Quantum energy of scalar vibrations on the medial bow-tie lattice with two types of bond at T = 1/10

The infinite medial bow-tie lattice has sites A to E in each cell (r₁,r₂). With a bare letter meaning cell 0, the bonds of type 1 are the translates of A–B, A–C, A–D(0,−1), A–E(0,−1), B–C, B–D, C–E and D–E; those of type 2 are the translates of B–C(−1,0) and D–E(−1,0). Each site has one displacement u, with mass 4 on A and 1 on B, C, D, E and a pinning energy (1/2)u². Bonds have energy ½κ(u − u′)², with κ = 3 on type 1 and 1 on type 2. With ħ and Boltzmann's constant 1, bound W, the excess of the quantum over the classical mean energy per mode.

Bounds are rounded outwards (lower ones down, upper ones up), and the gaps between them come from the printed numbers.

W is the mean of g = T(y coth y − 1), y = 5√x, over the eigenvalues x = ω² of D, the matrix of force constants with each row divided by the mass of its site. As a sum of 2Tx/(x + ν²) over Matsubara frequencies ν, g(x) has derivatives of alternating sign. The absolute entries of D map the site weights (1, 3, 3, 3, 3) to (49/4, 57, 57, 57, 57), at most 19 times as much, so x ≤ 19, and pinning gives x ≥ 1/4.

Site A has four springs of 3 to mass 1, so Dᵢᵢ = 13/4 and (D²)ᵢᵢ = (13/4)² + 4×9/4 = 313/16.
Each of the four sites B, C, D and E has one spring of 3 to mass 4, two springs of 3 to mass 1 and one spring of 1 to mass 1, so Dᵢᵢ = 11 and (D²)ᵢᵢ = 11² + 9/4 + 2×9 + 1 = 569/4.

For k = 0, 1, …, the moments mₖ = ⟨xᵏ⟩ begin 1, 189/20, 9417/80, 104577/64, 30963153/1280, then about 374682. The means of (19 − x)xᵏ begin 191/20, 4947/80, 192807/320, 8776107/1280, 434830239/5120. Those of (x − 1/4)xᵏ begin 46/5, 2307/20, 128367/80, 7610067/320, 471851559/1280, and with both factors 1189/20, 9393/16, 429165/64, 106513533/1280. These means, and the rules and series below, use the unrounded moments.

A Gauss, Radau or Lobatto rule replaces the spectrum by a few weighted nodes with the same moments up to order K, fixing none, one or both ends of x's range as nodes. The others are the roots of a polynomial that is orthogonal under the weight which vanishes at those ends. The rule integrates a Hermite interpolant of g, whose remainder has one sign, so rules with a node at 1/4 give lower bounds and the others upper bounds.
K = 1: Lobatto gives (191/375) g(1/4) + (184/375) g(19) ≈ 0.078 + 1.020, so W ≥ 1.098.
   Gauss gives g(189/20), so W ≤ 1.438.
K = 2: Radau gives 0.2513 g(1/4) + 0.7487 g(2307/184) ≈ 0.0385 + 1.2507, so W ≥ 1.289.
   Radau gives 0.7625 g(4947/764) + 0.2375 g(19) ≈ 0.894 + 0.494, so W ≤ 1.388.
K = 3: Lobatto gives 0.1799 g(1/4) + 0.6769 g(9.875) + 0.1432 g(19) ≈ 0.0276 + 0.9959 + 0.2978, so W ≥ 1.321.
   Gauss, from the roots of 3788x² − 69551x + 211362, gives 0.474746 g(3.84352) + 0.525254 g(14.5174) ≈ 0.41789 + 0.94813, so W ≤ 1.367.
K = 4: Radau, from the roots of 258948x² − 5991157x + 29953830, gives 0.1341 g(1/4) + 0.5034 g(7.308) + 0.36249 g(15.829) ≈ 0.0206 + 0.6301 + 0.6848, so W ≥ 1.335.
   Radau, from the roots of 343148x² − 5016807x + 10834830, gives 0.3439 g(2.634) + 0.5592 g(11.99) + 0.09694 g(19) ≈ 0.245 + 0.912 + 0.202, so W ≤ 1.359.
K = 5: Lobatto, from the roots of x² − 18.7068x + 71.9324, gives 0.1051 g(1/4) + 0.3679 g(5.410) + 0.45233 g(13.297) + 0.07469 g(19) ≈ 0.016 + 0.391 + 0.779 + 0.155, so W ≥ 1.341.
   Gauss, from the roots of 37004x³ − 1062355x² + 8110835x − 12060042, gives 0.2684 g(1.952) + 0.4900 g(9.910) + 0.2416 g(16.85) ≈ 0.161 + 0.722 + 0.472, so W ≤ 1.355.

Gaps are relative to the last row's midpoint, W ≈ 1.35, and some odd K are skipped.
K | W ≥ | W ≤ | gap/W
6 | 1.3473 | 1.3536 | 0.47%
7 | 1.3488 | 1.3527 | 0.29%
8 | 1.3507 | 1.3525 | 0.13%
10 | 1.35173 | 1.35225 | 0.039%
12 | 1.35194 | 1.35215 | 0.016%
14 | 1.352035 | 1.352109 | 0.0055%
16 | 1.352070 | 1.352099 | 0.0021%
18 | 1.3520871 | 1.3520960 | 0.00066%
20 | 1.3520904 | 1.3520942 | 0.00028%
These rules and 20 exact moments took 0.2 s. The Wigner–Kirkwood series begins with about 7.8750 − 163.49 + 5403.5 − 199983 ≈ −194735, with growing terms. Over a range of T, K = 8 gives:
T | W ≥ | W ≤
2/5 | 1.066505 | 1.066537
1/5 | 1.25230 | 1.25306
1/10 | 1.3507 | 1.3525
1/20 | 1.4005 | 1.4025
1/40 | 1.4255 | 1.4275

Taking diagonal elements on A alone, with moments 1, 13/4, 313/16, 10549/64, 412609/256, 17499805/1024, …, bounds its kinetic energy per coordinate: 0.4133122 ≤ ⟨p²/2m⟩ ≤ 0.4133142, where classically it is 1/20.